Bottom of the lowest band, from local energies, in an orthorhombic lattice with space group Pnn2

A particle in the infinite continuum has H = −∇² + V, where

V = 0.6 C₁ − 0.5 C₂ − 0.8 C₃ + C₄
C₁ = cos x cos z
C₂ = cos x sin z
C₃ = cos y cos z
C₄ = sin x sin y cos z

The coordinates are the phases bᵢ·r of the cell's reciprocal basis, so ∇² = ∂x² + 1.5∂y² + 0.5∂z², with energies in units of ħ²b₁²/2m. Reciprocal vectors G = (h, j, l) have integer entries, and |G|² = h² + 1.5j² + 0.5l². Bound the least energy E₀, which is measured from V's mean.

Bounds and percentage ranges are rounded outwards (lower limits down, upper ones up). Percentages come from the printed numbers.

Term by term V ≥ −(0.6×1 + 0.5×1 + 0.8×1 + 1×1) = −2.9, and subdividing the cell proves V ≥ v = −1.54. To improve on E₀ ≥ −1.54, write H = (∇ + ∇S)†·(∇ + ∇S) + ε, with S real and periodic. Here ε = V + ∇²S − |∇S|² is the local energy of exp(−S). The first term is nonnegative and annihilates exp(−S), so min ε ≤ E₀ ≤ max ε (Barta).

Build S from C₁, C₂, C₃ and C₄. Each symmetrized wave C below has −∇²C = tC, so its coefficient in ∇Cᵢ·∇Cⱼ is that in CᵢCⱼ times (tᵢ + tⱼ − t)/2.

wave | t | size at most
C₁ | 1.5 | 1
C₂ | 1.5 | 1
C₃ | 2 | 1
C₄ | 3 | 1
C₅ = cos 2z | 2 | 1
C₆ = sin 2z | 2 | 1
C₇ = cos x cos y | 2.5 | 1
C₈ = cos 2x | 4 | 1
C₉ = cos x cos y cos 2z | 4.5 | 1
C₁₀ = cos x cos y sin 2z | 4.5 | 1
C₁₁ = sin 2x sin y | 5.5 | 1
C₁₂ = cos 2x cos 2z | 6 | 1
C₁₃ = cos 2x sin 2z | 6 | 1
C₁₄ = cos 2y | 6 | 1
C₁₅ = sin x sin 2y | 7 | 1
C₁₆ = sin 2x sin y cos 2z | 7.5 | 1
C₁₇ = sin 2x sin y sin 2z | 7.5 | 1
C₁₈ = cos 2y cos 2z | 8 | 1
C₁₉ = sin x sin 2y cos 2z | 9 | 1
C₂₀ = cos 2x cos 2y | 10 | 1
C₂₁ = cos 2x cos 2y cos 2z | 12 | 1

C₁² = 1/4 + (1/4) C₅ + (1/4) C₈ + (1/4) C₁₂, so |∇C₁|² = 3/8 + (1/8) C₅ − (1/8) C₈ − (3/8) C₁₂
C₁C₂ = (1/4) C₆ + (1/4) C₁₃, so ∇C₁·∇C₂ = (1/8) C₆ − (3/8) C₁₃
C₁C₃ = (1/2) C₇ + (1/2) C₉, so ∇C₁·∇C₃ = (1/4) C₇ − (1/4) C₉
C₁C₄ = (1/4) C₁₁ + (1/4) C₁₆, so ∇C₁·∇C₄ = −(1/8) C₁₁ − (3/8) C₁₆
C₂² = 1/4 − (1/4) C₅ + (1/4) C₈ − (1/4) C₁₂, so |∇C₂|² = 3/8 − (1/8) C₅ − (1/8) C₈ + (3/8) C₁₂
C₂C₃ = (1/2) C₁₀, so ∇C₂·∇C₃ = −(1/4) C₁₀
C₂C₄ = (1/4) C₁₇, so ∇C₂·∇C₄ = −(3/8) C₁₇
C₃² = 1/4 + (1/4) C₅ + (1/4) C₁₄ + (1/4) C₁₈, so |∇C₃|² = 1/2 + (1/4) C₅ − (1/4) C₁₄ − (1/2) C₁₈
C₃C₄ = (1/4) C₁₅ + (1/4) C₁₉, so ∇C₃·∇C₄ = −(1/4) C₁₅ − (1/2) C₁₉
C₄² = 1/8 + (1/8) C₅ − (1/8) C₈ − (1/8) C₁₂ − (1/8) C₁₄ − (1/8) C₁₈ + (1/8) C₂₀ + (1/8) C₂₁, so |∇C₄|² = 3/8 + (1/4) C₅ − (1/8) C₈ + (1/8) C₁₈ − (1/4) C₂₀ − (3/8) C₂₁

For S = s₁C₁ + s₂C₂ + s₃C₃ + s₄C₄, ε has mean −0.375 s₁² − 0.375 s₂² − 0.5 s₃² − 0.375 s₄², and its terms include C₁ times 0.6 − 1.5 s₁, C₂ times −0.5 − 1.5 s₂, C₃ times −0.8 − 2 s₃ and C₄ times 1 − 3 s₄.

The coefficients 0.4, −1/3, −0.4 and 1/3 would make ∇²S cancel V. Tuned for a term-by-term estimate, S = 0.33 C₁ − 0.33 C₂ − 0.34 C₃ + 0.33 C₄ gives
ε = −0.1803125 + 0.105 C₁ − 0.005 C₂ − 0.12 C₃ + 0.01 C₄ − 0.056125 C₅ + 0.027225 C₆ + 0.0561 C₇ + 0.0408375 C₈ − 0.0561 C₉ + 0.0561 C₁₀ + 0.027225 C₁₁ − 0.081675 C₁₃ + 0.0289 C₁₄ − 0.0561 C₁₅ + 0.081675 C₁₆ − 0.081675 C₁₇ + 0.0441875 C₁₈ − 0.1122 C₁₉ + 0.027225 C₂₀ + 0.0408375 C₂₁.
The waves add up to at most 1.1142 in size, so E₀ ≥ −1.295.

Tuned for the true minimum, S = 0.31 C₁ − 0.22 C₂ − 0.3 C₃ + 0.26 C₄ gives
ε = −0.1245375 + 0.135 C₁ − 0.17 C₂ − 0.2 C₃ + 0.22 C₄ − 0.0453625 C₅ + 0.01705 C₆ + 0.0465 C₇ + 0.0265125 C₈ − 0.0465 C₉ + 0.033 C₁₀ + 0.02015 C₁₁ + 0.0178875 C₁₂ − 0.05115 C₁₃ + 0.0225 C₁₄ − 0.039 C₁₅ + 0.06045 C₁₆ − 0.0429 C₁₇ + 0.03655 C₁₈ − 0.078 C₁₉ + 0.0169 C₂₀ + 0.02535 C₂₁.
At (π/2, π/2, π), ε ≈ −0.451, and subdivision proves −0.471 ≤ ε ≤ 0.38 everywhere.

Since min ε is concave in S, it can be maximized numerically, and then proved by subdivision. The listed waves join S in order of their terms' sizes in the last ε above. The shortfall is measured from the upper end of −0.2193 ≤ E₀ ≤ −0.2192, which Ritz's method and a Schur complement give in 489 fully symmetric functions (the ground state is positive, so it has that symmetry).

waves in S | rounded coefficients of C₁, C₂, C₃, C₄ | E₀ ≥ | relative shortfall | time
C₁, C₂, C₃ and C₄ | 0.30, −0.22, −0.31, 0.26 | −0.469 | 114% | 68 ms
+ C₁₆, C₁₉ | 0.34, −0.25, −0.36, 0.30 | −0.412 | 88% | 0.2 s
+ C₇, C₉, C₁₃ | 0.37, −0.28, −0.34, 0.30 | −0.385 | 76% | 0.3 s
+ C₅, C₁₀, C₁₅, C₁₇, C₁₈ | 0.37, −0.29, −0.37, 0.31 | −0.314 | 43% | 0.5 s
+ C₆, C₈, C₁₁, C₁₂, C₁₄, C₂₀, C₂₁ | 0.38, −0.29, −0.37, 0.32 | −0.268 | 22% | 2.0 s
+ 21 more from the previous row's ε | 0.38, −0.29, −0.39, 0.33 | −0.246 | 12% | 1.1 s

Second-order perturbation theory gives −0.6²×(1/4)/1.5 − 0.5²×(1/4)/1.5 − 0.8²×(1/4)/2 − 1²×(1/8)/3 ≈ −0.2233, which is provably too low, by 1.8% to 1.9% of |E₀|.

Scale V by λ, and compare the first row's bound and relative shortfall with those of the Schur complement on the 10 functions of least t, which lowers λV among the rest to a floor proved afresh for each λ. Barta's bounds use the unrounded coefficients.

λ | E₀ at most | floor of λV | rounded coefficients in S | Barta | Schur
0.25 | −0.0139423 | −0.384 | 0.096, −0.076, −0.096, 0.080 | −0.0392 (181%) | −0.0139448 (0.018%)
1 | −0.2192 | −1.54 | 0.30, −0.22, −0.31, 0.26 | −0.469 (114%) | −0.2218 (1.2%)
4 | −2.69 | −6.14 | 0.70, −0.49, −0.77, 0.68 | −3.47 (29%) | −3.47 (29%)
16 | −17.3 | −24.6 | 1.4, −1.0, −1.7, 1.6 | −18.6 (7.5%) | −24.5 (42%)

Barta's bound is the higher only at λ = 16.